A particle in a floor plan of six rectangles

· A ·
B C D
E · F

The columns are 1, 1 and 1 wide, and the rows, from the top, 3, 2 and 1 high. Bound the lowest eigenvalue λ of the continuum −∇² in the lettered region, with ψ = 0 on its walls. How much does λ rise when one rectangle is removed?

Bounds, including those on each rise, are rounded outwards (lower ones down, upper ones up). Gaps and rises come from the printed bounds.

Enlarging the region lowers λ, so the enclosing 3×6 box gives λ ≥ π²(1/9 + 1/36) ≥ 1.370. Rounding it into a disc of the same area 11 also lowers it (Faber–Krahn), so λ ≥ 2.4048²π/11 ≥ 1.651. Along a wall-to-wall chord of length ℓ, the kinetic energy is at least π²/ℓ² per unit probability. Summed over the axis-parallel chords through a point, 1/ℓ² is 1/25 + 1/9 = 34/225 in C; 1/9 + 1/9 = 2/9 in B and D; 1/25 + 1 = 26/25 in A; 1/9 + 1 = 10/9 in E and F. So λ ≥ 34π²/225 ≥ 1.491.

The inscribed 3×2 rectangle BCD gives λ ≤ 13π²/36 ≤ 3.565. A better trial state mixes the normalized ground states of four rectangles, each extended by zero: u₁ on BCD (3×2, level 3.565), u₂ on AC (1×5, level 10.27), u₃ on BE (1×3, level 10.97) and u₄ on DF (1×3, level 10.97). Where they overlap, (∫uᵢuⱼ, ∫∇uᵢ·∇uⱼ) is (0.326, 0.487) for u₁u₂; (0.290, 0.637) for u₁u₃ and u₁u₄. These are rounded to the safe side, and ψ = 20u₁ + 2u₂ + u₃ + u₄ has ∫ψ² ≥ 455.28 and ∫|∇ψ|² ≤ 1578.94, so λ ≤ 3.469.

Hersch's method gives each shared edge its own number p, and adds p∫ψ² over that edge to the energy on one side and −p∫ψ² on the other, which changes nothing in total. Each rectangle then separates into intervals with these Robin coefficients at their ends (∞ at walls), and λ is at least the lowest rectangle's level. The table gives each interval's two coefficients and its ground state, with rounded constants and coordinates measured within the rectangle, and adds up the exact levels, each rounded down.

rectangle | x ends: ground state | y ends: ground state | level ≥
A | (∞, ∞): sin(πx) | (−2.6, ∞): sinh(2.60(3−y)) | 9.869 − 6.760 = 3.109
B | (∞, −0.6): sin(1.05x) | (2.6, ∞): sin(1.33(2−y)) | 1.108 + 1.779 = 2.887
C | (0.6, 0.6): cos(1.04x − 0.52) | (∞, 2.6): sin(1.33y) | 1.089 + 1.779 = 2.868
D | (−0.6, ∞): sin(1.05(1−x)) | (2.6, ∞): sin(1.33(2−y)) | 1.108 + 1.779 = 2.887
E | (∞, ∞): sin(πx) | (∞, −2.6): sinh(2.57y) | 9.869 − 6.604 = 3.265
F | (∞, ∞): sin(πx) | (∞, −2.6): sinh(2.57y) | 9.869 − 6.604 = 3.265

Hence λ ≥ 2.868, set by C. Subdividing tightens this. Each row below uses the optimal p on its grid for the lower bound, and Rayleigh–Ritz with piecewise biquadratic functions for the upper one. Graded parts grow as 1:3:5:… from both ends.

parts per side | numbers p | functions | lower | upper | gap/upper | time
1 | 5 | 11 | 2.885 | 3.276 | 12% | 7 ms
2 equal | 34 | 69 | 2.982 | 3.204 | 6.9% | 10 ms
4 equal | 164 | 329 | 3.057 | 3.169 | 3.5% | 30 ms
8 equal | 712 | 1425 | 3.104 | 3.158 | 1.7% | 70 ms
8 graded | 712 | 1425 | 3.129 | 3.152 | 0.73% | 70 ms
16 graded | 2960 | 5921 | 3.1441 | 3.1507 | 0.21% | 0.3 s

The certificate's 2.868 closes 81% of the gap between Faber–Krahn's 1.651 and the upper bound 3.1507.

Removing a rectangle can only raise λ. The same method encloses the new level, here for four of the rectangles, beside the (uncertified) probability that it held before. Rises are measured from [3.1441, 3.1507].

removed | probability | lower | upper | rise
A | 1.0% | 3.403 | 3.409 | 8.0% to 8.5%
B, which cuts off E | 19% | 4.494 | 4.506 | 42% to 44%
C, which cuts off A and BE | 60% | 10.96 | 10.97 | 247% to 249%
E | 0.2% | 3.201 | 3.212 | 1.5% to 2.2%